Handy–Bessis bounds for the well x⁸ + 10x⁶

A particle on the whole line has H = ½p² + V, with V = x⁸ + 10x⁶ and ħ = m = 1. Bound the lowest level, E₀.

Bounds, including derived ones, are rounded outwards (lower ones down, upper ones up). Widths come from the printed numbers.

The lowest state has no node, so μₜ = ∫xᵗψ dx are the moments of a positive measure. For a test function h, (H − E)h = R with
  R = −0.5h″ + (x⁸ + 10x⁶ − E)h.
At E = E₀, ∫Rψ dx = 0. Taking h = xᵗ for even t gives
  μₜ₊₈ + 10μₜ₊₆ − Eμₜ − 0.5t(t − 1)μₜ₋₂ = 0
With μ₀ = 1, in terms of E, μ₂, μ₄ and μ₆,
  μ₈ = E − 10μ₆
  μ₁₀ = 1 − 10E + Eμ₂ + 100μ₆
  μ₁₂ = −10 + 100E + 6μ₂ − 10Eμ₂ + Eμ₄ − 1000μ₆
  μ₁₄ = 100 − 1000E − 60μ₂ + 100Eμ₂ + 15μ₄ − 10Eμ₄ + 10000μ₆ + Eμ₆
  μ₁₆ = −1000 + 10000E + E² + 600μ₂ − 1000Eμ₂ − 150μ₄ + 100Eμ₄ − 99972μ₆ − 20Eμ₆

Their Hankel matrix must be positive. For instance,
  μ₄μ₈ − μ₆² = Eμ₄ − 10μ₄μ₆ − μ₆² ≥ 0
  μ₆μ₁₀ − μ₈² = −E² + μ₆ + 10Eμ₆ + Eμ₂μ₆ ≥ 0
Where that fails, some h has R > 0, which the integral above forbids at E₀. At E = 0.9,
  h = x⁴ − 3x² + 2.6
  h″ = 12x² − 6
  R = x¹² + 7x¹⁰ − 27.4x⁸ + 26x⁶ − 0.9x⁴ − 3.3x² + 0.66
R is positive, with minimum 0.080 at x ≈ ±0.523. As h > 0 too, the local energy E + R/h exceeds E, and E₀ > 0.9 (Barta).
At E = 1.6,
  h = x⁶ − 7x⁴ + 17x² − 11
  h″ = 30x⁴ − 84x² + 34
  R = x¹⁴ + 3x¹² − 53x¹⁰ + 159x⁸ − 111.6x⁶ − 3.8x⁴ + 14.8x² + 0.6
R is positive, with minimum 0.46 at x ≈ ±0.816. Here h changes sign at x ≈ ±1.00. Kept only where h < 0, so that hR < 0, the test function is a trial state of energy below E, so E₀ < 1.6.
The table has the best bounds found as more moments are used, each with an exactly checked h. Diagonalization guides the search for E. The interval's width is relative to the first excitation energy, E₁ − E₀ ≈ 3.44.

moments up to | largest parity block | E₀ | width | seconds
x⁸ | 3 | ≥ −0.1 | — | 0.02
x¹⁰ | 3 | ≥ −0.1 | — | 0.03
x¹² | 4 | ≥ 1.02 | — | 0.03
x¹⁴ | 4 | [1.09, 1.48] | 0.11 | 0.03
x¹⁶ | 5 | [1.09, 1.268] | 0.052 | 0.04
x²⁰ | 6 | [1.217, 1.268] | 0.015 | 0.05
x²⁴ | 7 | [1.2284, 1.2327] | 0.0013 | 0.06
x²⁸ | 8 | [1.23038, 1.23097] | 1.7×10⁻⁴ | 0.07
x³² | 9 | [1.230807, 1.23093] | 3.6×10⁻⁵ | 0.09
x⁴⁰ | 11 | [1.2308229, 1.2308243] | 4.1×10⁻⁷ | 0.1

Any positive factor may multiply both the measure and the test function, which changes the recursion. With moments up to x¹⁴, and factors scaled to the diagonalized state's size:

factor | E₀ | width
exp(−0.7x²) | [1.17, 1.59] | 0.12
exp(−2x²) | [1.01, 1.31] | 0.087
exp(−4x²) | [1.16, 1.51] | 0.10
exp(−x⁴) | [0.97, 1.34] | 0.11
exp(−2x⁴) | ≤ 1.56 | —
exp(−6x⁴) | ≤ 2.0 | —

With the factor exp(−2x²),
  R = −0.5h″ + 4xh′ + (x⁸ + 10x⁶ − 8x² + 2 − E)h
  μₜ₊₈ + 10μₜ₊₆ − 8μₜ₊₂ + [2(2t + 1) − E]μₜ − 0.5t(t − 1)μₜ₋₂ = 0
At E = 1.2,
  h = x⁸ − 2.5x⁶ − 0.2x⁴ + 1.9x² + 2.44
  h′ = 8x⁷ − 15x⁵ − 0.8x³ + 3.8x
  h″ = 56x⁶ − 75x⁴ − 2.4x² + 3.8
  R = x¹⁶ + 7.5x¹⁴ − 25.2x¹² − 8.1x¹⁰ + 74.24x⁸ − 64x⁶ + 18.94x⁴ − 1.6x² + 0.052
R is positive, with minimum 0.011 at x ≈ ±0.240. Also h > 0, so E₀ > 1.2.
At E = 1.34,
  h = x⁶ + x⁴ − 1.5x² − 2.1
  h′ = 6x⁵ + 4x³ − 3x
  h″ = 30x⁴ + 12x² − 3
  R = x¹⁴ + 11x¹² + 8.5x¹⁰ − 25.1x⁸ − 4.34x⁶ + 13.66x⁴ − 2.19x² + 0.114
R is positive, with minimum 0.023 at x ≈ ±0.293. Here h changes sign at x ≈ ±1.15, so E₀ < 1.34.

moments up to | E₀ with this factor | width | seconds
x⁸ | ≥ −0.7 | — | 0.02
x¹⁰ | [0.97, 2.6] | 0.47 | 0.03
x¹² | [0.97, 1.43] | 0.13 | 0.03
x¹⁴ | [1.01, 1.31] | 0.087 | 0.03
x¹⁶ | [1.209, 1.31] | 0.029 | 0.04
x²⁰ | [1.219, 1.2327] | 0.0040 | 0.05
x²⁴ | [1.23063, 1.2324] | 5.1×10⁻⁴ | 0.06
x²⁸ | [1.23064, 1.230857] | 6.3×10⁻⁵ | 0.07
x³² | [1.230817, 1.230843] | 7.6×10⁻⁶ | 0.08
x⁴⁰ | [1.23082347, 1.23082371] | 7.0×10⁻⁸ | 0.1

Perturbation theory about the oscillator 8x², whose lowest state is exp(−2x²), multiplies that state by 1 + h₁ + h₂ + …, with
  h₁ = (2791x² − 1740x⁴ − 1856x⁶ − 128x⁸)/4096
  h₂ = (700302540x² + 1206375555x⁴ − 61565000x⁶ + 336001680x⁸ + 1054572288x¹⁰ + 462085120x¹² + 51855360x¹⁴ + 1720320x¹⁶)/3523215360
Its partial sums, of the terms as rounded, compare with the best bounds on E₀ as follows.

order | energy term | sum | (sum − nearer bound)/(E₁ − E₀)
0 and 1 | 5401/4096 ≈ 1.3186 | 1.3186 | 0.026
2 | ≈ −0.1988 | 1.1198 | −0.032
3 | ≈ 0.9110 | 2.0308 | 0.23
4 | ≈ −10.4063 | −8.3755 | −2.8
5 | ≈ 195.3798 | 187.0043 | 54

Let E* be the lowest level for odd states. With test functions x exp(−2x²) h,
  R = −0.5h″ + (4x − x⁻¹)h′ + (x⁸ + 10x⁶ − 8x² + 6 − E)h
  μₜ₊₈ + 10μₜ₊₆ − 8μₜ₊₂ + [2(2t + 3) − E]μₜ − 0.5t(t + 1)μₜ₋₂ = 0
  μ₈ = −6 + E + 8μ₂ − 10μ₆
  μ₁₀ = 63 − 10E − 94μ₂ + Eμ₂ + 8μ₄ + 100μ₆
  μ₁₂ = −630 + 100E + 950μ₂ − 10Eμ₂ − 102μ₄ + Eμ₄ − 992μ₆
At E = 4.62,
  h = x⁸ − 1.9x⁶ − x⁴ + 1.32x² + 2.89
  h′ = 8x⁷ − 11.4x⁵ − 4x³ + 2.64x
  h″ = 56x⁶ − 57x⁴ − 12x² + 2.64
  R = x¹⁶ + 8.1x¹⁴ − 20x¹² − 16.68x¹⁰ + 64.67x⁸ − 47.322x⁶ + 11.96x⁴ − 0.7384x² + 0.0282
R is positive, with minimum 0.0089 at x ≈ ±0.703. Also h > 0, so E* > 4.62.
At E = 4.74,
  h = x¹⁰ − 6x⁸ + 9x⁶ + 3x⁴ − 4.3x² − 10.1
  h′ = 10x⁹ − 48x⁷ + 54x⁵ + 12x³ − 8.6x
  h″ = 90x⁸ − 336x⁶ + 270x⁴ + 36x² − 8.6
  R = x¹⁸ + 4x¹⁶ − 51x¹⁴ + 85x¹² + 114.96x¹⁰ − 379.66x⁸ + 318.34x⁶ − 102.82x⁴ + 10.982x² + 0.174
R is positive, with minimum 0.065 at x ≈ ±0.551. Here h changes sign at x ≈ ±1.33, so E* < 4.74.
Moments up to x⁴⁰ put E* in [4.6733873, 4.67338836], and E* − E₀ in [3.44256359, 3.44256489].